Josephson-coupled rotors on a graph of six sites and six bonds

Each site has an angle θᵢ of period 2π, with Lᵢ = −i∂/∂θᵢ and θᵢⱼ = θᵢ − θⱼ. Enclose the lowest eigenvalue E₀ of
  (a) H = 3L₁² + 2L₂² + 3L₃² + 3L₄² + 2L₅² + 3L₆² − 40 cos θ₁₂ − 12 cos θ₂₃ − 40 cos θ₂₄ − 40 cos θ₃₅ − 12 cos θ₄₅ − 40 cos θ₅₆
  (b) H = 2L₁² + L₂² + L₃² + L₄² + 2L₅² + L₆² − 60 cos θ₁₂ − 30 cos θ₂₃ − 60 cos θ₂₄ − 20 cos θ₃₅ − 30 cos θ₄₅ − 20 cos θ₅₆
  (c) H = L₁² + L₂² + 2L₃² + 2L₄² + L₅² + L₆² − 12 cos θ₁₂ − 30 cos θ₂₃ − 30 cos θ₂₄ − 30 cos θ₃₅ − 30 cos θ₄₅ − 12 cos θ₅₆
  (d) H = L₁² + L₂² + L₃² + 3L₄² + L₅² + L₆² − 12 cos θ₁₂ − 12 cos θ₂₃ − 8 cos θ₂₄ − 12 cos θ₃₅ − 8 cos θ₄₅ − 12 cos θ₅₆

Bounds are rounded outwards (lower ones down, upper ones up). Percentages come from the rounded numbers as printed.

(a) For positive ψ, the least value of Hψ/ψ is a lower bound (Barta). Take ln ψ = (3/2) cos θ₁₂ + (1/2) cos θ₂₃ + (3/2) cos θ₂₄ + (3/2) cos θ₃₅ + (1/2) cos θ₄₅ + (3/2) cos θ₅₆. With aᵢⱼ for its coefficients and sᵢ = Σⱼ aᵢⱼ, Lᵢ²ψ/ψ = Σⱼ aᵢⱼ cos θᵢⱼ − (Σⱼ aᵢⱼ sin θᵢⱼ)², and by Cauchy–Schwarz the square is at most sᵢΣⱼ aᵢⱼ sin²θᵢⱼ. The sites have s = 3/2, 7/2, 2, 2, 7/2, 3/2. For H = Σ CᵢLᵢ² − Σ Jᵢⱼ cos θᵢⱼ, a bond with cosine c then contributes at least −aᵢⱼ(Cᵢsᵢ + Cⱼsⱼ)(1 − c²) − [Jᵢⱼ − aᵢⱼ(Cᵢ + Cⱼ)]c:
  1–2, 5–6: −(69/4)(1 − c²) − (65/2)c ≥ −4493/138, at c = 65/69
  2–3, 4–5: −(13/2)(1 − c²) − (19/2)c ≥ −1037/104, at c = 19/26
  2–4, 3–5: −(39/2)(1 − c²) − (65/2)c ≥ −793/24, at c = 5/6
Adding the minima, E₀ ≥ −151.1416.

For an upper bound, take cos⁸(θ₁₂/2) cos⁴(θ₂₃/2) cos⁸(θ₂₄/2) cos⁸(θ₃₅/2) cos⁸(θ₅₆/2). These bonds form a tree, so their angles are independent. A power n has ⟨cos θ⟩ = n/(n + 1), and adds n²/(8n − 4) to ⟨L²⟩ at each end. A bond outside the tree has the product of these means along its path, as the sines average to 0. So ⟨H⟩ = 5·(16/15) + 5·(4/7) + 5·(16/15) + 5·(16/15) + 5·(16/15) − 40·(8/9) − 12·(4/5) − 40·(8/9) − 40·(8/9) − 12·(8/9)·(4/5)·(8/9) − 40·(8/9) ≤ −135.2169.

Hence −151.1416 ≤ E₀ ≤ −135.2169, a gap of 33% of the trial energy's height above the classical minimum (184 − 135.2169 = 48.7831).

(b) Take ln ψ = (5/2) cos θ₁₂ + (3/2) cos θ₂₃ + (5/2) cos θ₂₄ + cos θ₃₅ + (3/2) cos θ₄₅ + cos θ₅₆. The sites have s = 5/2, 13/2, 5/2, 4, 7/2, 1. The bonds give
  1–2: −(115/4)(1 − c²) − (105/2)c ≥ −2425/46, at c = 21/23
  2–3: −(27/2)(1 − c²) − 27c ≥ −27, at c = 1
  2–4: −(105/4)(1 − c²) − 55c ≥ −55, at c = 1
  3–5: −(19/2)(1 − c²) − 17c ≥ −325/19, at c = 17/19
  4–5: −(33/2)(1 − c²) − (51/2)c ≥ −2319/88, at c = 17/22
  5–6: −8(1 − c²) − 17c ≥ −17, at c = 1
Adding the minima, E₀ ≥ −195.1750.

For an upper bound, take cos¹²(θ₁₂/2) cos¹²(θ₂₃/2) cos¹⁶(θ₂₄/2) cos¹⁰(θ₄₅/2) cos⁶(θ₅₆/2). So ⟨H⟩ = 3·(36/23) + 2·(36/23) + 2·(64/31) + 3·(25/19) + 3·(9/11) − 60·(12/13) − 30·(12/13) − 60·(16/17) − 20·(12/13)·(16/17)·(10/11) − 30·(10/11) − 20·(6/7) ≤ −181.4020.

Hence −195.1750 ≤ E₀ ≤ −181.4020, a gap of 36% of the trial energy's height above the classical minimum (220 − 181.402 = 38.598).

(c) Take ln ψ = cos θ₁₂ + (3/2) cos θ₂₃ + (3/2) cos θ₂₄ + (3/2) cos θ₃₅ + (3/2) cos θ₄₅ + cos θ₅₆. The sites have s = 1, 4, 3, 3, 4, 1. The bonds give
  1–2, 5–6: −5(1 − c²) − 10c ≥ −10, at c = 1
  2–3, 2–4, 3–5, 4–5: −15(1 − c²) − (51/2)c ≥ −2067/80, at c = 17/20
Adding the minima, E₀ ≥ −123.35.

For an upper bound, take cos⁶(θ₁₂/2) cos¹²(θ₂₃/2) cos¹²(θ₂₄/2) cos¹²(θ₃₅/2) cos⁶(θ₅₆/2). So ⟨H⟩ = 2·(9/11) + 3·(36/23) + 3·(36/23) + 3·(36/23) + 2·(9/11) − 12·(6/7) − 30·(12/13) − 30·(12/13) − 30·(12/13) − 30·(12/13)·(12/13)·(12/13) − 12·(6/7) ≤ −109.8844.

Hence −123.35 ≤ E₀ ≤ −109.8844, a gap of 39% of the trial energy's height above the classical minimum (144 − 109.8844 = 34.1156).

(d) Take ln ψ = (3/2) cos θ₁₂ + cos θ₂₃ + (1/2) cos θ₂₄ + cos θ₃₅ + (1/2) cos θ₄₅ + (3/2) cos θ₅₆. The sites have s = 3/2, 3, 2, 1, 3, 3/2. The bonds give
  1–2, 5–6: −(27/4)(1 − c²) − 9c ≥ −39/4, at c = 2/3
  2–3, 3–5: −5(1 − c²) − 10c ≥ −10, at c = 1
  2–4, 4–5: −3(1 − c²) − 6c ≥ −6, at c = 1
Adding the minima, E₀ ≥ −103/2 = −51.5.

For an upper bound, take cos⁶(θ₁₂/2) cos⁸(θ₂₃/2) cos⁴(θ₂₄/2) cos⁸(θ₃₅/2) cos⁶(θ₅₆/2). So ⟨H⟩ = 2·(9/11) + 2·(16/15) + 4·(4/7) + 2·(16/15) + 2·(9/11) − 12·(6/7) − 12·(8/9) − 8·(4/5) − 12·(8/9) − 8·(4/5)·(8/9)·(8/9) − 12·(6/7) ≤ −43.5364.

Hence −51.5 ≤ E₀ ≤ −43.5364, a gap of 39% of the trial energy's height above the classical minimum (64 − 43.5364 = 20.4636).